TM gap above band 2 of a square photonic crystal of round rods, with plane group p4mm

Light in the plane of an infinite crystal obeys −∇²E = (2πν)² εE, for the field perpendicular to the plane, where ν is 1 over the vacuum wavelength. The cell is spanned by perpendicular vectors of length 1. With centres in fractional coordinates, ε = 9 in a disc of radius 0.22 centred at (0, 0); ε = 9 in a disc of radius 0.17 centred at (1/2, 1/2); and ε = 1 elsewhere. Bound max ν₂(k) and min ν₃(k) over the Brillouin zone.

Bounds, including that on |k|, are rounded outwards (lower ones down, upper ones up). So are the percentages that bound gap/midgap, which come from the printed bounds on ν.

Wave vectors are listed in the reciprocal basis, so exp(2πi G·r) is periodic for integers G = (h, j), and |G|² = h² + j². The discs fill f = π×0.22² ≈ 0.15205 and π×0.17² ≈ 0.09079 of the cell. So ε has mean 2.943 and Fourier coefficients 8 × Σ f F S, where F = 2J₁(x)/x at x = 2π|G| × radius, and S is the mean of exp(−2πi G·r) over the centres. These are the first few, with each entry calculated from unrounded values:

G | G² | x | F | S | coefficient
(1, 0) | 1 | 1.38, 1.07 | 0.779, 0.864 | 1, −1 | 0.321
(1, 1) | 2 | 1.95, 1.51 | 0.593, 0.741 | 1, 1 | 1.259
(2, 0) | 4 | 2.76, 2.14 | 0.305, 0.528 | 1, 1 | 0.754
(2, 1) | 5 | 3.09, 2.39 | 0.197, 0.438 | 1, −1 | −0.078
(2, 2) | 8 | 3.91, 3.02 | −0.016, 0.219 | 1, 1 | 0.140
(3, 0) | 9 | 4.15, 3.20 | −0.058, 0.162 | 1, −1 | −0.188
(3, 1) | 10 | 4.37, 3.38 | −0.089, 0.112 | 1, 1 | −0.027

Write [g] for a function's matrix in the kept plane waves. Ritz's method, with [ε], gives upper bounds. By Cauchy–Schwarz, multiplication by a positive g is at least the operator that is [1/g]⁻¹ on those waves and 0 on the rest. Apply that to g = c − ε, with a constant c > 9. The omitted waves then decouple and see ε = c. So replacing [ε] by c − [1/g]⁻¹ gives lower bounds, so long as each omitted wave has |k + G|² ≥ cν².

For example, at k = (1/2, 0) keep the two waves with |k + G|² = 0.25, the next having 1.25. The better standing wave puts 0.2428 + 0.0401 of its square in the discs, so ν₁² ≤ 0.25/(0.2829×9 + 0.7171×1), or ν₁ ≤ 0.277. For ν = 0.244, c ≈ 21.00, and the replacement's larger eigenvalue is c − 1/(0.2829×0.083333 + 0.7171×0.050000) ≈ 4.173, at most |k|²/ν² ≈ 4.199. So ν₁ ≥ 0.244 there.

Symmetry and time reversal leave 1/8 of the zone, a triangle with corners Γ = (0, 0), X = (1/2, 0) and M = (1/2, 1/2). There |k| ≤ 0.7072, so c = (least omitted |G| − 0.7072)²/0.61², rounded down, serves up to ν = 0.61. Where a coarse search puts the edges:

waves | next G² | c | ν₂ at Γ | ν₃ at M | time
13 | 5 | 6.28 | ≤ 0.406, no lower bound | ≤ 0.516, no lower bound | 4 ms
45 | 16 | 29.1 | [0.3899, 0.3941] | [0.4859, 0.4953] | 12 ms
137 | 45 | 96.7 | [0.39319, 0.39380] | [0.4926, 0.4941] | 49 ms
349 | 113 | 264 | [0.39360, 0.39375] | [0.49354, 0.49384] | 0.4 s

With 349 waves, the symmetry points and corners have:

k | vacuum ν² | ν₂ | ν₃
Γ | 0, 1 (×4) | [0.393, 0.394] | [0.572, 0.574]
X | 1/4 (×2), 5/4 (×4) | [0.289, 0.290] | [0.562, 0.564]
M | 1/2 (×4) | [0.348, 0.349] | [0.493, 0.494]

The quadratic form is convex in k. So on a triangle, the top Ritz value in the centre's two lowest states is greatest at a corner, and bounds ν₂ from above. Five triangles give ν₂ ≤ 0.3990:

corners | its ν there
Γ, (1/8, 0), (1/8, 1/8) | 0.3990, 0.3892, 0.3864
(1/8, 0), (1/4, 0), (1/8, 1/8) | 0.3888, 0.3713, 0.3876
(1/8, 1/8), (1/4, 0), (1/4, 1/4) | 0.3866, 0.3747, 0.3640
(1/4, 0), X, (1/4, 1/4) | 0.3698, 0.3059, 0.3807
(1/4, 1/4), X, M | 0.3785, 0.3091, 0.3844

For ν₃, take the lower-bound form, replace it by its tangent in k at the centre, and add a large penalty, of rank two, on its own two lowest states there. The least eigenvalue is then at most ν₃², and concave in k, so it's least at a corner. Five triangles give ν₃ ≥ 0.4830:

corners | its ν there
Γ, X, (1/4, 1/4) | 0.5404, 0.5347, 0.5164
(1/4, 1/4), X, (1/2, 1/4) | 0.5047, 0.5541, 0.5257
(1/4, 1/4), (1/2, 1/4), (3/8, 3/8) | 0.5229, 0.5180, 0.4988
(3/8, 3/8), (1/2, 1/4), (1/2, 3/8) | 0.4944, 0.5256, 0.5025
(3/8, 3/8), (1/2, 3/8), M | 0.5001, 0.5010, 0.4830

Now bisect the worst cell repeatedly, each half keeping its parent's bound if that is better.

triangles | max ν₂ ≤ | min ν₃ ≥ | gap/midgap ≥ | time
1 + 1 | 0.4526 | 0.4019 | not proved | 74 ms
5 + 5 | 0.3990 | 0.4830 | 19.0% | 0.4 s
20 + 20 | 0.3938 | 0.4935 | 22.4% | 1.8 s

So 0.3938 < ν < 0.4935 has no TM mode. Conversely ν₂ ≥ 0.3936 at Γ and ν₃ ≤ 0.49384 at M, which encloses both edges and limits the ratio to 22.6%. Before rounding, the cutoff's uncertainty in those two levels makes up nearly all of the enclosures' combined width. Those two Ritz states hold 95% and 69% of their electric energy where ε = 9.

TE modes fill this gap: band 1 runs from 0 at Γ to above 0.503 at M.

With 145 waves and other sizes:

radius | max ν₂ | min ν₃
0.19, 0.14 | [0.425, 0.427] | [0.552, 0.556]
0.21, 0.16 | [0.402, 0.404] | [0.511, 0.514]
0.23, 0.18 | [0.384, 0.386] | [0.473, 0.476]
0.25, 0.2 | [0.370, 0.371] | [0.437, 0.440]

Raising ε anywhere lowers every frequency, so 0.427 < ν < 0.437 stays free of TM modes even if each radius errs independently by up to 0.03.